Weighted cluster bounds for the Hubbard model on the body-centred cubic lattice at n = 1

Spin-½ electrons move on an infinite three-dimensional lattice. The bond vectors, in the lattice basis, are (1,0,0), (0,1,0), (0,0,1), (1,1,1). Each site has eight bonds.

  H = −Σ_bonds t T_ij + Σ_sites (U/2) q_i²,

with T_ij = Σ_σ (c†_iσ c_jσ + h.c.) and q_i = n_i − 1. Here t = 1 and U = 2. There is n = 1 electron per site, and e is the ground-state energy per site. How well do clusters of 2 to 9 sites, and stars, bound e from below?

Bounds are rounded outwards (lower ones down, upper ones up), and levels are rounded down unless marked “about”. Gaps and percentages come from the printed numbers.

Single bonds. Sharing each site's terms equally among its bonds writes H as a sum of two-site operators h.
  4 per cell: h = −T_12 + 0.125(q_1² + q_2²). Its covalent and even ionic singlets form [[0, −2], [−2, 0.25]]. With N = 0 to 4 electrons the lowest levels are 0.25, −0.875, 0.125 − 0.125√257 ≥ −1.8790, −0.875 and 0.25.
The minima add, so e ≥ 4 × (−1.879) = −7.5160.

Stars. Give each site its own terms and half of each of its bonds. Its neighbours then enter through a single orbital 2, with hopping ½√(Σt²).
  Σt² = 8 × 1², so h = −√2 T_12 + q_1², with lowest levels 1, −1, 0.5 − 0.5√33 ≥ −2.3723, −1 and 1 for N = 0 to 4.
So e ≥ −2.3723.

Upper bounds come from trial states. Uncorrelated sites, filled at random so as to minimize just the on-site terms, have energy 0. A Hartree–Fock state in a doubled cell (local spins up to 0.17, hardly any net spin) gives e ≤ −1.5842. Separate rods holding 7/12 of the bonds, in matrix-product states of bond dimension 50, give e ≤ −1.1181. A gap is the distance from a lower bound to −1.5842, relative to the energy 1.5842 gained over the uncorrelated sites.

Anderson's clusters. Averaging a ground state over the lattice's symmetries keeps its energy and gives equivalent terms equal means. So if a cluster operator h has the same total coefficient, for each type of term, as one cell of H, then e = ⟨h⟩, which is at least the lowest level λ of h over all sectors of particle number and Sᶻ. Particle–hole symmetry makes a chemical potential unnecessary. A cluster's means refer to the lowest state of h, or to a mixture if there are several. The table gives the lower bound on e when each total is shared equally, and when the shares are optimized. Sites are named by position, so 100 is the site at (1,0,0).
row | sites | shape | bonds | largest sector | equal weights | optimized | gap | seconds
(a) | 000 001 011 | path | 2 | 9 | −5.2533 | −5.1790 | 227% | <0.1
(b) | 000 001 011 111 | 4-ring | 4 | 36 | −3.6490 | −3.6490 | 130% | <0.1
(c) | 000 001 010 111 | star | 3 | 36 | −4.2947 | −4.1458 | 162% | <0.1
(d) | 000 001 010 011 111 | three 4-rings | 6 | 100 | −2.9678 | −2.9200 | 84% | <0.1
(e) | 000 001 011 101 112 | star | 4 | 100 | −3.7319 | −3.5312 | 123% | <0.1
(f) | 000 001 011 101 111 112 | six 4-rings | 8 | 400 | −2.5722 | −2.4866 | 57% | 0.2
(g) | 000 011 101 110 111 222 | star | 5 | 400 | −3.3497 | −3.1125 | 96% | 0.2
(h) | 000 001 010 011 101 111 112 | eight 4-rings | 10 | 1225 | −2.8005 | −2.4866 | 57% | 0.9
(i) | 000 011 101 111 121 211 222 | star | 6 | 1225 | −3.0679 | −2.8041 | 77% | 0.6
(j) | 000 001 010 011 100 101 110 111 | twelve 4-rings | 13 | 4900 | −2.9824 | −2.7740 | 75% | 3
(k) | 000 011 101 110 111 112 121 211 | star | 7 | 4900 | −2.8487 | −2.5648 | 62% | 2
(l) | 000 011 101 110 111 112 121 211 222 | star | 8 | 15876 | −2.6717 | −2.3723 | 50% | 28
With equal weights (e), (g), (h), (i), (j), (k) and (l) each lose to some smaller cluster. Optimized, (f) with 6 sites beats every equal-weight row. At equal size, optimized (k) beats (j) despite having fewer bonds.

Number the sites as listed, from 1. Row (a) has bonds 12 23. Its optimized weights round to
  h = −4(T_12 + T_23)/2 + q_2².
With 0, 1, 2, … electrons the lowest levels are about 1.00, −2.37, −5.179, −5.179, −5.179, −2.37, 1.00. The proved minimum gives e ≥ −5.1790.

Row (c) has bonds 12 13 14. Its optimized weights round to
  h = −4(T_12 + T_13 + T_14)/3 + q_1².
The levels are about 1.00, −1.86, −4.146, −4.146, −4.146, −4.146, −4.146, −1.86, 1.00. The proved minimum gives e ≥ −4.1458.

Row (d) has bonds 12 13 15 24 34 45. Its optimized weights round to
  h = −4(T_12 + T_13 + T_15 + T_24 + T_34 + T_45)/6 + (q_1² + q_4²)/2.
The levels are about 1.00, −0.90, −2.67, −2.920, −2.920, −2.920, −2.920, −2.920, −2.67, −0.90, 1.00. The proved minimum gives e ≥ −2.9200.

Row (f) has bonds 12 15 23 24 26 35 45 56. In its certificate, h is the sum over rows of the coefficient times the average of the operators.
operators | equal share | mean at equal shares (uncertified) | optimized coefficient, rounded
q_i², total 1:
  q_1², q_3², q_4², q_6² | 2/3 | 0.20 | 0
  q_2², q_5² | 1/3 | 0.33 | 1
The terms that leave no choice add −4(T_12 + T_15 + T_23 + T_24 + T_26 + T_35 + T_45 + T_56)/8.
The levels are about 1.00, −0.69, −2.24, −2.487, −2.487, −2.487, −2.487, −2.487, −2.487, −2.487, −2.24, −0.69, 1.00. The proved minimum gives e ≥ −2.4866. Equal weights let ⟨q_2²⟩ exceed ⟨q_1²⟩ by 0.13, and the optimum brings both to about 0.31.

Reweighting (f) gains 0.0856, or 8.7% of its gap at equal weights.

The gap 0.9024 of (f) splits among the terms of H by the difference of their uncertified means:
term | coefficient per site | mean in the bound | in the best trial state | part of the gap
T_ij | −4 | 0.699 | 0.506 | 0.772
q_i² | 1 | 0.311 | 0.441 | 0.130

Result: −2.3723 ≤ e ≤ −1.5842, a gap of 50%. The lower bound comes from the stars, as worked above.